The three lowest ³Pᵉ levels of H⁻, with the repulsion screened at κ = 0.5

Two electrons move in continuous space around a fixed nucleus of charge 1. In atomic units,
H = p₁²/2 + p₂²/2 − 1/r₁ − 1/r₂ + exp(−0.5r₁₂)/r₁₂.
The ³Pᵉ sector has L = 1, even parity and antisymmetry in the positions of 1 and 2. It has no s orbitals, so its continuum starts at E∞ = −0.125, the 2p energy of H. Enclose its lowest levels E₁ ≤ E₂ ≤ E₃, relative to the binding energies Bₖ = E∞ − Eₖ, taking the bound on E₄ from a homotopy.

Bounds and the final ranges are rounded outwards (lower ends down, upper ends up), but Ritz values along the path to the nearest. Gaps, shortfalls and margins come from the printed numbers, unless stated otherwise.

The start. Dropping exp(−0.5r₁₂)/r₁₂ leaves the hydrogenic H(0), whose lowest ³Pᵉ levels are at least −0.25000 (2p²), −0.18056 (2p3p), −0.15625 (2p4p), −0.14500 (2p5p), −0.13889 (2p6p), −0.13521 (2p7p), −0.13282 (2p8p), −0.13118 (2p9p) and −0.13000 (2p10p).

The homotopy. H(t) = H(0) + t × exp(−0.5r₁₂)/r₁₂ increases with t, so a lower bound on a level holds for all later t. Each step picks a t at which level j is still under the known bound ρ on level j + 1, and bounds level j by Temple's inequality, Eⱼ ≥ ⟨H⟩ − σ²/(ρ − ⟨H⟩), for a function of 107 terms with variance σ². It starts from H(0)'s level 7, and rounds each bound down:
t | known | ⟨H(t)⟩ | σ² | new
1 | E₇ ≥ −0.13282 | −0.134878 | 7.65e-8 | E₆ ≥ −0.13492
1 | E₆ ≥ −0.13492 | −0.137860 | 1.59e-6 | E₅ ≥ −0.13841
1 | E₅ ≥ −0.13841 | −0.143067 | 4.95e-6 | E₄ ≥ −0.14413
So the index falls from 7 to 4, and that level's Ritz value at t = 1 is −0.14412.

The lowest Ritz values along the path, in the homotopy's space of 107 terms:
t | E₁ | E₂ | E₃ | E₄ | E₅
0 | −0.25000 | −0.18056 | −0.15625 | −0.14500 | −0.13889
0.25 | −0.24649 | −0.17924 | −0.15575 | −0.14475 | −0.13875
0.5 | −0.24334 | −0.17806 | −0.15529 | −0.14453 | −0.13862
0.75 | −0.24048 | −0.17700 | −0.15486 | −0.14431 | −0.13850
1 | −0.23787 | −0.17604 | −0.15446 | −0.14412 | −0.13839

Temple and Lehmann. Take the bound on E₄ as ρ = −0.14413. No level lies between E₃ and ρ, so (H − E₃)(H + 0.14413) ≥ 0. Any ψ with ⟨H⟩ < −0.14413 and variance σ² then gives E₃ ≥ ⟨H⟩ − σ²/(−0.14413 − ⟨H⟩). Temple's bound uses the third Rayleigh–Ritz function, and Lehmann's the function that maximizes the right-hand side, among
ψ = AP(Ω) exp(−0.5r₁ − 0.21r₂) + AP(Ω − 2) exp(−0.75r₁ − 0.75r₂) − (1 ↔ 2),
where wⱼ = xⱼ + iyⱼ, A = w₁z₂ − z₁w₂, and each P(n) is any polynomial of degree n in r₁, r₂, r₁₂ (absent for n < 0). The table gives the Ritz upper bound, that function's variance, the two lower bounds, and the gap from Lehmann to Ritz.
Ω | terms | Ritz | σ² | Temple | Lehmann | gap/B₃ | seconds
1 | 4 | −0.100 | 0.00499 | – | – | – | 0.05
2 | 11 | −0.1539 | 7.16e-5 | −0.1613 | −0.1580 | 0.14 | 0.1
3 | 23 | −0.15444 | 1.99e-5 | −0.1564 | −0.15518 | 0.025 | 0.2
4 | 42 | −0.154460 | 2.96e-6 | −0.15475 | −0.154500 | 0.0014 | 0.4
5 | 69 | −0.1544628 | 3.47e-7 | −0.154497 | −0.154476 | 4.5e-4 | 0.9
6 | 106 | −0.1544631 | 5.84e-8 | −0.1544688 | −0.1544661 | 1.0e-4 | 2
7 | 154 | −0.15446314 | 1.17e-8 | −0.1544643 | −0.15446373 | 2.0e-5 | 3
Up to Ω = 1 the Ritz value exceeds −0.14413, so no lower bound is given. Interval arithmetic certifies −0.15446373 ≤ E₃ ≤ −0.15446314, and the upper bound gives the scale B₃ ≈ 0.02946.

A certificate of 12 terms:
ψ = (1 − 0.294r₂ + 0.0393r₂² + 0.000225r₁² − 0.00294r₂³ + 0.0000795r₂⁴) A exp(−0.5r₁ − 0.21r₂) + (−0.772 − 0.222r₂ − 0.0663r₂² − 0.102r₁r₂ + 0.0967r₂r₁₂ − 0.0205r₁₂²) A exp(−0.75r₁ − 0.75r₂) − (1 ↔ 2)
has ⟨H⟩ ≈ −0.1483821 and σ² ≈ 2.6055e-5. Subtracting 2.6055e-5/0.0042521 gives E₃ ≥ −0.154510, which is 0.0016 B₃ short of the upper bound. Refitting without each term in turn, with unrounded coefficients, multiplies the shortfall by 1.7, 1.9, 3.2, 1.1, 7.5, 14, 1.4, 1.2, 1.3, 1.3, 1.5, 1.3.

Uncertified moments of three trial functions for E₃, where a cusp is the mean logarithmic slope of ψ/A at contact:
function | Ritz, Ω = 3 | Lehmann, Ω = 3 | Ritz, Ω = 7
⟨r₁⟩ = ⟨r₂⟩ | 14.72 | 18.22 | 14.69
⟨r₁₂⟩ | 25.03 | 31.87 | 24.97
⟨1/r₁₂⟩ | 0.05231 | 0.03604 | 0.05249
cusp in r₁ (Kato's value: −0.5) | −0.5042 | −0.5013 | −0.4994
cusp in r₁₂ (Kato's value: 0.25) | 0.128 | 0.132 | 0.255

Level 2. The lower bound on E₃, rounded down, now serves as ρ = −0.1545, with
ψ = AP(Ω) exp(−0.5r₁ − 0.29r₂) + AP(Ω − 2) exp(−0.75r₁ − 0.75r₂) − (1 ↔ 2).
Ω | terms | Ritz | σ² | Temple | Lehmann | gap/B₂ | seconds
1 | 4 | −0.1756 | 2.44e-4 | −0.188 | −0.1845 | 0.17 | 0.06
2 | 11 | −0.17588 | 1.523e-4 | −0.1831 | −0.1781 | 0.043 | 0.1
3 | 23 | −0.17601 | 3.13e-5 | −0.1775 | −0.17644 | 0.0084 | 0.2
4 | 42 | −0.176033 | 4.42e-6 | −0.17624 | −0.176091 | 0.0011 | 0.4
5 | 69 | −0.1760359 | 4.87e-7 | −0.176059 | −0.176051 | 3.0e-4 | 0.8
6 | 106 | −0.17603615 | 5.38e-8 | −0.1760387 | −0.1760381 | 3.8e-5 | 2
7 | 154 | −0.17603617 | 7.80e-9 | −0.17603654 | −0.17603643 | 5.1e-6 | 3
So −0.17603643 ≤ E₂ ≤ −0.17603617, and the upper bound gives the scale B₂ ≈ 0.05104.

A certificate of 11 terms:
ψ = (1 − 0.45r₂ + 0.0544r₂² + 0.00321r₁² − 0.00306r₂³ − 0.000216r₁²r₂ + 0.000148r₂⁴) A exp(−0.5r₁ − 0.29r₂) + (−1.56 − 0.578r₂ − 0.183r₂r₁₂ + 0.0384r₁₂²) A exp(−0.75r₁ − 0.75r₂) − (1 ↔ 2)
has ⟨H⟩ ≈ −0.164271 and σ² ≈ 1.16e-4. Subtracting 1.16e-4/0.009771 gives E₂ ≥ −0.17615, which is 0.0022 B₂ short of the upper bound. Refitted without each term in turn, the shortfall grows by factors of 1.3, 1.4, 1.5, 1.1, 1.6, 1.1, 4.5, 1.7, 1.3, 2.0, 1.6.

Where the slack in E₂ is. By quadrature, each range of the larger distance holds these shares of the Ritz function's probability and variance:
max(r₁, r₂) | probability at Ω = 6 | σ² at Ω = 2 | σ² at Ω = 6
below 2 | 0.1% | 9.0% | 2.9%
2 to 5 | 9.2% | 77.4% | 28.1%
5 to 10 | 10.5% | 10.3% | 55.3%
10 to 40 | 80.2% | 3.3% | 13.6%
above 40 | < 0.1% | < 0.1% | 0.1%

Level 1. The lower bound on E₂, rounded down, now serves as ρ = −0.1761, with
ψ = AP(Ω) exp(−0.5r₁ − 0.5r₂) + AP(Ω − 2) exp(−1.1r₁ − 1.1r₂) − (1 ↔ 2).
Ω | terms | Ritz | σ² | Temple | Lehmann | gap/B₁ | seconds
0 | 1 | −0.235 | 0.00115 | −0.255 | −0.255 | 0.18 | 0.02
1 | 3 | −0.2375 | 2.15e-4 | −0.2411 | −0.2399 | 0.021 | 0.04
2 | 8 | −0.23783 | 4.77e-5 | −0.23861 | −0.23827 | 0.0039 | 0.1
3 | 16 | −0.237867 | 8.38e-6 | −0.23801 | −0.237947 | 7.1e-4 | 0.2
5 | 47 | −0.23787356 | 1.51e-7 | −0.2378761 | −0.2378751 | 1.4e-5 | 0.6
7 | 104 | −0.237873652 | 3.83e-9 | −0.237873715 | −0.237873691 | 3.5e-7 | 2
So −0.237873691 ≤ E₁ ≤ −0.237873652, and the upper bound gives the scale B₁ ≈ 0.1129.

A certificate of 10 terms:
ψ = (1 + 0.132r₂ + 0.276r₁₂ − 0.0126r₁r₂ − 0.0297r₁₂² + 0.000918r₂³ + 0.000616r₁r₂r₁₂ + 0.00155r₁₂³ − 0.0000339r₁₂⁴) A exp(−0.5r₁ − 0.5r₂) + (−0.0667r₁r₂²) A exp(−1.1r₁ − 1.1r₂) − (1 ↔ 2)
has ⟨H⟩ ≈ −0.2377282 and σ² ≈ 1.35e-5. Subtracting 1.35e-5/0.0616282 gives E₁ ≥ −0.237948, which is 6.6e-4 B₁ short of the upper bound. Refitted without each term in turn, the shortfall grows by factors of 23, 3.3, 21, 2.3, 6.1, 1.4, 1.6, 2.6, 1.7, 1.6.

What mattered for E₁. With the space at Ω = 5 restricted in one way at a time, the unrounded bounds lie this far from the unrounded Ritz value at Ω = 7, in units of B₁:
restriction | terms | Ritz above | Lehmann below
full space | 47 | 7.4e-7 | 1.3e-5
without exp(−1.1r₁ − 1.1r₂) | 34 | 1.8e-6 | 2.9e-5
no r₁₂ in P | 18 | 0.0055 | 0.0091
even powers of r₁₂ in P | 28 | 0.0011 | 0.0059
P linear in r₁₂ | 31 | 4.7e-4 | 0.0043
P quadratic in r₁₂ | 39 | 4.3e-5 | 8.5e-4

What the starting level buys:
start at t = 0 | steps in t | E₄ ≥ | margin over E₃'s upper bound, in B₃
E₄ ≥ −0.145 | none | −0.145 | 0.32
E₅ ≥ −0.13889 | 1 | −0.14414 | 0.35
E₆ ≥ −0.13521 | 1, 1 | −0.14414 | 0.35
E₇ ≥ −0.13282 | 1, 1, 1 | −0.14413 | 0.35
E₈ ≥ −0.13118 | 1, 1, 1, 1 | −0.14413 | 0.35
E₉ ≥ −0.13 | 1, 1, 1, 1, 1 | −0.14413 | 0.35

What follows. One unit of energy is about 27.211 eV, and the approximate values come from the lower ends. The last 2 columns show how far each lower bound falls short of the best upper one, divided by that level's scale.
k | Bₖ | ≈ Bₖ in eV | H(0) | Lehmann
1 | 0.112873652 to 0.112873691 | 3.07 | 0.11 | 3.5e-7
2 | 0.05103617 to 0.05103643 | 1.39 | 0.089 | 5.1e-6
3 | 0.02946314 to 0.02946373 | 0.802 | 0.061 | 2.0e-5
The fourth ³Pᵉ level is bound by at most 0.020.